An electron in a layer with an electric field and a magnetic field: hypervirial bounds

In effective atomic units, H = −½ d²/dz² + z + ½z² acts in the 1D continuum region 0 < z < 2, with ψ = 0 on both walls. The electric force is 1, towards the left wall. A magnetic field B = 1 lies in the plane of the walls, and the momentum along them centres its parabola at z = 0. Use moments of the density to locate E, the second level, and its force on the wall at z = R = 2, meaning −∂E/∂R at fixed potential.

Bounds, including intermediate ones, are rounded outwards (lower ones down, upper ones up). Gaps come from the printed numbers.

With z = 2x and e = 8E, u = ψ obeys −u″ + Qu = eu, where Q = 16x + 16x². Let ∫u² dx = 1 and w = u′(1)². For g(0) = 0, the commutator with g∂ + ∂g gives ⟨Dg⟩ = g(1)w, where Dg = ½g‴ + 2(e − Q)g′ − Q′g. So
  g = x: w = 2e − 48⟨x⟩ − 64⟨x²⟩
  g = x²: w = 4e⟨x⟩ − 80⟨x²⟩ − 96⟨x³⟩
  g = x³: w = 6e⟨x²⟩ + 3 − 112⟨x³⟩ − 128⟨x⁴⟩
  g = x⁴: w = 8e⟨x³⟩ + 12⟨x⟩ − 144⟨x⁴⟩ − 160⟨x⁵⟩
  g = x⁵: w = 10e⟨x⁴⟩ + 30⟨x²⟩ − 176⟨x⁵⟩ − 192⟨x⁶⟩
  g = x⁶: w = 12e⟨x⁵⟩ + 60⟨x³⟩ − 208⟨x⁶⟩ − 224⟨x⁷⟩
  g = x⁷: w = 14e⟨x⁶⟩ + 105⟨x⁴⟩ − 240⟨x⁷⟩ − 256⟨x⁸⟩
  g = x⁸: w = 16e⟨x⁷⟩ + 168⟨x⁵⟩ − 272⟨x⁸⟩ − 288⟨x⁹⟩
If Dg > 0 inside and g(1) ≤ 0, the two sides have opposite signs, so no level has that e. Dg is linear in e, so checking two energies excludes all between. The windows below are placed knowing the levels, from local-energy bounds.

g = −11x² + 47x³ − 13x⁴ − 193x⁵ + 353x⁶ − 245x⁷ + 62x⁸ has g(1) = 0 and
  Dg = e(−44x + 282x² − 104x³ − 1930x⁴ + 4236x⁵ − 3430x⁶ + 992x⁷) + 141 − 156x − 4910x² + 16972x³ − 29869x⁴ + 46464x⁵ − 36368x⁶ − 20272x⁷ + 45856x⁸ − 17856x⁹.
At e = 29 that is 141 − 1432x + 3268x² + 13956x³ − 85839x⁴ + 169308x⁵ − 135838x⁶ + 8496x⁷ + 45856x⁸ − 17856x⁹, which stays above 0.52 on 0 < x < 1, coming closest near x = 0.51.
At e = 36 that is 141 − 1740x + 5242x² + 13228x³ − 99349x⁴ + 198960x⁵ − 159848x⁶ + 15440x⁷ + 45856x⁸ − 17856x⁹, which stays above 0.77 on 0 < x < 1, coming closest near x = 0.64.
This excludes 29 ≤ e ≤ 36.

g = x − 14x² − 23x³ + 434x⁴ − 1275x⁵ + 1638x⁶ − 997x⁷ + 236x⁸ has g(1) = 0 and
  Dg = e(2 − 56x − 138x² + 3472x³ − 12750x⁴ + 19656x⁵ − 13958x⁶ + 3776x⁷) − 69 + 5160x − 37194x² + 102200x³ − 164237x⁴ + 194608x⁵ − 95904x⁶ − 127632x⁷ + 191040x⁸ − 67968x⁹.
At e = 39 that is 9 + 2976x − 42576x² + 237608x³ − 661487x⁴ + 961192x⁵ − 640266x⁶ + 19632x⁷ + 191040x⁸ − 67968x⁹, which stays above 5 on 0 < x < 1, coming closest near x = 0.59.
At e = 43 that is 17 + 2752x − 43128x² + 251496x³ − 712487x⁴ + 1039816x⁵ − 696098x⁶ + 34736x⁷ + 191040x⁸ − 67968x⁹, which stays above 0.23 on 0 < x < 1, coming closest near x = 0.64.
This excludes 39 ≤ e ≤ 43.

Local-energy bounds show that the second level is the only one between e = 43 and 78, with the next Δ ≈ 49.4 higher. For each degree of g, linear programs extend chains of excluded windows inwards from those two values until the steps become small, each aimed part of the way to the known level and checked exactly. On what is left, any g with g(1) = 1 puts w between the extremes of Dg.
degree | new windows | e ≥ | e ≤ | gap/Δ | w ≥ | w ≤ | seconds
4 | 0 | 43 | 78 | 0.71 | – | – | 0.05
6 | 0 | 43 | 78 | 0.71 | – | – | 0.06
8 | 2 | 44 | 78 | 0.69 | – | – | 0.1
10 | 4 | 51 | 78 | 0.55 | – | – | 0.2
12 | 13 | 52.54 | 53.36 | 0.017 | 58.9 | 60.6 | 0.5
14 | 11 | 52.839 | 52.928 | 0.0018 | 59.53 | 59.71 | 0.5
16 | 12 | 52.8766 | 52.8861 | 1.9e-4 | 59.607 | 59.626 | 0.7
The best of these give 6.6095 ≤ E ≤ 6.6108, and the force w/(2R³) = w/16 lies between 3.7254 and 3.7267.

The eigenfunction has e ≈ 52.88, ⟨x⟩ ≈ 0.5161 and ⟨x²⟩ ≈ 0.3339 (uncertified), so the first relation reads w ≈ 105.76 − 24.77 − 21.37 ≈ 59.6.